Completing the square for a quadratic-plus-quartic potential in five dimensions

(a) A particle in five dimensions has H = −∇² + V with V = r⁴/2 + r²/4 (ħ²/2m = 1). E₀ is its lowest energy with angular momentum ℓ = 2. Bound E₀ from below by factorizing H, and from above by a trial state.
(b) As in (a), with V = 4r⁴ + r²/4.
(c) As in (a), with V = 9r⁴ + r²/4.

Bounds are rounded outwards (lower ones down, upper ones up). Gaps, and the percentages by which bounds miss, come from the rounded numbers as printed.

(a) Writing ψ = r²Yf(r), with Y a spherical harmonic, makes f a radial function in 9 dimensions, with ∇²f = f″ + 8f′/r and weight r⁸.

For real W(r), integrating ‖f′ + Wf‖² by parts gives H = A†A + U, with A = d/dr + W and U = V + div W − W², where div W = W′ + 8W/r (it is enough to treat f that vanish near r = 0). As A†A ≥ 0, E₀ ≥ inf U, and a number lies under U if the difference can be written with no negative term.

With W = ar, U = r⁴/2 + (1/4 − a²)r² + 9a, and inf U is largest near a = 1.70. For W = 5r/3,
  div W = 15 and W² = 25r²/9
  U = r⁴/2 − 91r²/36 + 15
  U − 59/5 = r⁴/2 − 91r²/36 + 16/5 = (1/2)(r² − 91/36)² + 67/12960 ≥ 0
so E₀ ≥ 59/5 = 11.8.

Upper bound. The mean energy of any trial state is at least E₀. The state f = e^(−ar²/2) has ⟨rⁿ⁺²⟩/⟨rⁿ⟩ = (n + 9)/(2a), and kinetic energy 9a/2. So ⟨H⟩ = 9a/2 + 99/(8a²) + 9/(8a), which has a minimum near a = 1.81, and a = 7/4 gives E₀ ≤ 63/8 + 198/49 + 9/14 = 4923/392 < 12.559.

A more flexible state does better. Take f = (1 + r²/2)φ with φ = e^(−9r²/8), so that f′/φ = −9r³/8 − 5r/4. Averaging over the normalized φ², ⟨rⁿ⁺²⟩/⟨rⁿ⟩ = 2(n + 9)/9, so ⟨r²⟩ = 2, ⟨r⁴⟩ = 44/9, ⟨r⁶⟩ = 1144/81 and ⟨r⁸⟩ = 11440/243. Then
  norm = ⟨r⁴/4 + r² + 1⟩ = 11/9 + 2 + 1 = 38/9
  kinetic = ⟨81r⁶/64 + 45r⁴/16 + 25r²/16⟩ = 143/8 + 55/4 + 25/8 = 139/4
  potential = ⟨r⁸/8 + 9r⁶/16 + 3r⁴/4 + r²/4⟩ = 1430/243 + 143/18 + 11/3 + 1/2 = 4373/243
and E₀ ≤ (139/4 + 4373/243)/(38/9) = 51269/4104 < 12.493.

So 11.800 ≤ E₀ ≤ 12.493, a gap of 5.6% of the height above the bottom of the well. Numerically (uncertified) E₀ ≈ 12.4815. On the same scale the lower bound misses it by 5.5%, and the upper bounds 12.559 and 12.493 by 0.62% and 0.092%. In the numerical state, ⟨A†A⟩ makes up 13% of E₀ − 59/5 and ⟨U − 59/5⟩ the other 87%.

(b) With W = ar, U = 4r⁴ + (1/4 − a²)r² + 9a, and inf U is largest near a = 3.33. For W = 7r/2,
  div W = 63/2 and W² = 49r²/4
  U = 4r⁴ − 12r² + 63/2
  U − 45/2 = 4r⁴ − 12r² + 9 = 4(r² − 3/2)² ≥ 0
so E₀ ≥ 45/2 = 22.5.

With W = br² + a, U = (4 − b²)r⁴ + (1/4 − 2ab)r² + 10br − a² + 8a/r, and inf U is largest near a = 1.35 and b = 1.97. For W = 59r²/30 + 4/3,
  div W = 59r/3 + 32/(3r) and W² = 3481r⁴/900 + 236r²/45 + 16/9
  U = 119r⁴/900 − 899r²/180 + 59r/3 − 16/9 + 32/(3r)
  r(U − 71/3) = 119r⁵/900 − 899r³/180 + 59r²/3 − 229r/9 + 32/3 = (r − 1)²[(119/900)r(r − 3)² + (238/225)(r − 11/4)² + 3r/100 + 3217/7200] + (169/96)(r − 73/65)² ≥ 0
so E₀ ≥ 71/3 > 23.666.

Upper bound. The state f = e^(−ar²/2) has ⟨rⁿ⁺²⟩/⟨rⁿ⟩ = (n + 9)/(2a), and kinetic energy 9a/2. So ⟨H⟩ = 9a/2 + 99/a² + 9/(8a), which has a minimum near a = 3.55, and a = 7/2 gives E₀ ≤ 63/4 + 396/49 + 9/28 = 2367/98 < 24.154.

A more flexible state does better. Take f = (1 + 3r²/2)φ with φ = e^(−9r²/4), so that f′/φ = −27r³/4 − 3r/2. Averaging over the normalized φ², ⟨rⁿ⁺²⟩/⟨rⁿ⟩ = (n + 9)/9, so ⟨r²⟩ = 1, ⟨r⁴⟩ = 11/9, ⟨r⁶⟩ = 143/81 and ⟨r⁸⟩ = 715/243. Then
  norm = ⟨9r⁴/4 + 3r² + 1⟩ = 11/4 + 3 + 1 = 27/4
  kinetic = ⟨729r⁶/16 + 81r⁴/4 + 9r²/4⟩ = 1287/16 + 99/4 + 9/4 = 1719/16
  potential = ⟨9r⁸ + 201r⁶/16 + 19r⁴/4 + r²/4⟩ = 715/27 + 9581/432 + 209/36 + 1/4 = 7879/144
and E₀ ≤ (1719/16 + 7879/144)/(27/4) = 11675/486 < 24.023.

So 23.666 ≤ E₀ ≤ 24.023, a gap of 1.5% of the height above the bottom of the well. Numerically (uncertified) E₀ ≈ 24.0112. On the same scale the lower bounds 22.500 and 23.666 miss it by 6.3% and 1.4%, and the upper bounds 24.154 and 24.023 by 0.59% and 0.049%. In the numerical state, and for the last W, ⟨A†A⟩ makes up 3% of E₀ − 71/3 and ⟨U − 71/3⟩ the other 97%.

(c) With W = ar, U = 9r⁴ + (1/4 − a²)r² + 9a, and inf U is largest near a = 4.34. For W = 9r/2,
  div W = 81/2 and W² = 81r²/4
  U = 9r⁴ − 20r² + 81/2
  U − 235/8 = 9r⁴ − 20r² + 89/8 = 9(r² − 10/9)² + 1/72 ≥ 0
so E₀ ≥ 235/8 = 29.375.

With W = br² + a, U = (9 − b²)r⁴ + (1/4 − 2ab)r² + 10br − a² + 8a/r, and inf U is largest near a = 1.53 and b = 2.96. For W = 47r²/16 + 25/16,
  div W = 235r/8 + 25/(2r) and W² = 2209r⁴/256 + 1175r²/128 + 625/256
  U = 95r⁴/256 − 1143r²/128 + 235r/8 − 625/256 + 25/(2r)
  r(U − 493/16) = 95r⁵/256 − 1143r³/128 + 235r²/8 − 8513r/256 + 25/2 = (r − 1)²[(95/256)r(r − 2)² + (285/128)(r − 9/4)² + 23r/32 + 947/2048] + (81/64)(r − 7/9)² ≥ 0
so E₀ ≥ 493/16 > 30.812.

Upper bound. The state f = e^(−ar²/2) has ⟨rⁿ⁺²⟩/⟨rⁿ⟩ = (n + 9)/(2a), and kinetic energy 9a/2. So ⟨H⟩ = 9a/2 + 891/(4a²) + 9/(8a), which has a minimum near a = 4.64, and a = 9/2 gives E₀ ≤ 81/4 + 11 + 1/4 = 63/2 = 31.5.

A more flexible state does better. Take f = (1 + 7r²/3)φ with φ = e^(−3r²), so that f′/φ = −14r³ − 4r/3. Averaging over the normalized φ², ⟨rⁿ⁺²⟩/⟨rⁿ⟩ = (n + 9)/12, so ⟨r²⟩ = 3/4, ⟨r⁴⟩ = 11/16, ⟨r⁶⟩ = 143/192 and ⟨r⁸⟩ = 715/768. Then
  norm = ⟨49r⁴/9 + 14r²/3 + 1⟩ = 539/144 + 7/2 + 1 = 1187/144
  kinetic = ⟨196r⁶ + 112r⁴/3 + 16r²/9⟩ = 7007/48 + 77/3 + 4/3 = 8303/48
  potential = ⟨49r⁸ + 1561r⁶/36 + 61r⁴/6 + r²/4⟩ = 35035/768 + 223223/6912 + 671/96 + 3/16 = 294073/3456
and E₀ ≤ (8303/48 + 294073/3456)/(1187/144) < 31.308.

So 30.812 ≤ E₀ ≤ 31.308, a gap of 1.6% of the height above the bottom of the well. Numerically (uncertified) E₀ ≈ 31.2878. On the same scale the lower bounds 29.375 and 30.812 miss it by 6.1% and 1.5%, and the upper bounds 31.500 and 31.308 by 0.68% and 0.065%. In the numerical state, and for the last W, ⟨A†A⟩ makes up 4% of E₀ − 493/16 and ⟨U − 493/16⟩ the other 96%.